Bounds on the spin states of a dimer of σ-, π- and δ-bonded ions with three electrons

The cluster has eight orbitals and three electrons, with model parameters in eV:
- ion A: orbitals σ, π, π′ and δ at ε = 0, with π, π′ and δ raised by 0.5; U = 5, J = 0.8
- ion B: orbitals σ, π, π′ and δ at ε = −2, with π, π′ and δ raised by 0.5; U = 5, J = 0.8
Each atom has Σ εᵢnᵢ + U Σ nᵢ↑nᵢ↓, plus Kanamori's (U − 5J/2)nᵢnⱼ − 2J Sᵢ·Sⱼ + J(c†ᵢ↑c†ᵢ↓cⱼ↓cⱼ↑ + h.c.) for each pair of its orbitals. The hopping −t Σσ (c†ᵢσ cⱼσ + h.c.) has t = 1.2 for A(σ)–B(σ); t = 0.6 for A(π)–B(π) and A(π′)–B(π′); t = 0.15 for A(δ)–B(δ).

E(S) is this finite model's lowest energy with total spin S, measured from −0.9 eV, the rounded minimum without hopping. Which spin is lowest, and how much of the Hilbert space does a proof need?

Bounds are rounded outwards (lower ones down, upper ones up, after a tiny safety margin that can shift even round values). Unless stated otherwise, differences and percentages come from the printed numbers.

Write n(s) for an atom with n electrons and spin s. The atomic multiplets used below are
- A: 0(0) at 0; 1(1/2) at 0 and 0.5; 2(1) at 3.1 and 3.6; 2(0) at 4.4, 4.7 and 8.2
- B: 1(1/2) at −2 and −1.5; 2(1) at −0.9 and −0.4; 2(0) at 0.4 and 0.7; 3(3/2) at 2.8; 3(1/2) at 4.954

Sort the states of spin S into classes by the multiplet on each atom. If a state's parts have lengths xₖ, then ⟨H⟩ ≥ Σ fₖxₖ² − 2Σ τₖₗxₖxₗ, where fₖ is class k's atomic energy and τₖₗ, for l < k, is the norm of the hopping between two classes. So this comparison matrix's lowest eigenvalue bounds E(S) from below. H also conserves the parity of the electron count in each of {A(σ), B(σ)}, {A(π), B(π)}, {A(π′), B(π′)} and {A(δ), B(δ)}, so each parity sector can have its own matrix, and E(S) is at least the least of their bounds. Numerically a lowest state lies in (even, even, odd, even) for S = 1/2 and (odd, odd, odd, even) for S = 3/2. There the matrix has 18 classes for S = 1/2 and six classes for S = 3/2, of which the table lists the main ones.

class | A B | f | τ to earlier rows, S = 1/2 | τ to earlier rows, S = 3/2 | x² at the bound, S = 1/2 | true weight
1 | 1(1/2) 2(1) | 0 | – | no such state | 0.679 | 0.727
2 | 1(1/2) 2(1) | −0.4 + 0.9 = 0.5 | no such state | – | – | –
3 | 1(1/2) 2(1) | 0.5 − 0.9 + 0.9 = 0.5 | no such state | – | – | –
4 | 1(1/2) 2(1) | 1 | – | no such state | 0.010 | 0.0005
5 | 1(1/2) 2(0) | 1.6 | – | no such state | 0.049 | 0.037
6 | 1(1/2) 2(0) | 1.8 | – | no such state | 0.042 | 0.036
7 | 2(1) 1(1/2) | 2 | 0.300 to 1, 0.520 to 5, 1.35 to 6 | no such state | 0.058 | 0.054
8 | 2(1) 1(1/2) | 3.1 − 1.5 + 0.9 = 2.5 | no such state | 0.849 to 2, 1.20 to 3 | – | –
9 | 2(1) 1(1/2) | 3.6 − 2 + 0.9 = 2.5 | no such state | 0.849 to 3 | – | –
10 | 2(0) 1(1/2) | 3.6 | 0.520 to 1, 0.300 to 5, 0.779 to 6 | no such state | 0.023 | 0.016
11 | 0(0) 3(3/2) | 3.7 | no such state | 1.20 to 2, 0.849 to 3 | – | –
12 | 2(0) 1(1/2) | 3.8 | 1.35 to 1, 0.174 to 4, 0.779 to 5, 0.0316 to 6 | no such state | 0.076 | 0.076
13 | 0(0) 3(1/2) | 5.854 | 1.32 to 1, 0.233 to 4, 0.764 to 5, 0.580 to 6 | no such state | 0.042 | 0.041
14 | 2(0) 1(1/2) | 7.6 | 0.584 to 1, 0.401 to 4, 0.337 to 5, 0.0729 to 6 | no such state | 0.006 | 0.004
the rest | … | … | … | … | 0.015 | 0.008

With their entries unrounded, the whole matrices' lowest eigenvalues are at least −1.074 and −0.777. Next, keep all states below a cut in f. Alone they give an upper bound. Keeping their coupling to the rest, whose own block is replaced by floors from its comparison matrix, gives a lower bound. For S = 1/2 the cuts keep 15, 75, 127 and 148 of 168 states. The last row is a verified diagonalization, and the others took 0.4 s in all.

method | E(1/2) | E(3/2)
classes by charge alone | ≥ −1.638 | ≥ −1.299
classes by multiplet | ≥ −1.093 | ≥ −0.777
classes by multiplet and parity | ≥ −1.074 | ≥ −0.777
cut at 1 eV | [−1.074, 0.001] | [−0.777, 0.001]
cut at 3 eV | [−1.074, −0.092] | [−0.777, −0.420]
cut at 6 eV | [−1.006, −0.902] | [−0.777, −0.746]
cut at 10 eV | [−1.006, −0.978] | [−0.777, −0.776]
all states | [−1.0052, −1.0051] | [−0.7768, −0.7767]

For S = 1/2 the multiplet bound in the sector shown misses the last row's upper end by 0.0689 eV, or 6.9% of |E(1/2)|, which measures the gain from hopping. Making the true state's couplings between classes all negative accounts for 95% of the unrounded slack; that part is interference around loops of classes. The ground state is a doublet, and the quartet is 228.3 to 228.5 meV higher. Given its upper bound, the rows down to classes by multiplet already exclude the other spin shown.

With every hopping scaled, the bound by multiplet and parity and a numerical eigenvector give these brackets.

factor | E(1/2) | E(3/2) | width/|E(1/2)|
0.25 | [−0.06264, −0.06219] | [−0.01119, −0.01118] | 0.72%
0.5 | [−0.2585, −0.2519] | [−0.04404, −0.04403] | 2.6%
1.5 | [−2.282, −2.103] | [−1.78901, −1.78900] | 8.5%
2 | [−3.662, −3.361] | [−2.86233, −2.86232] | 9.0%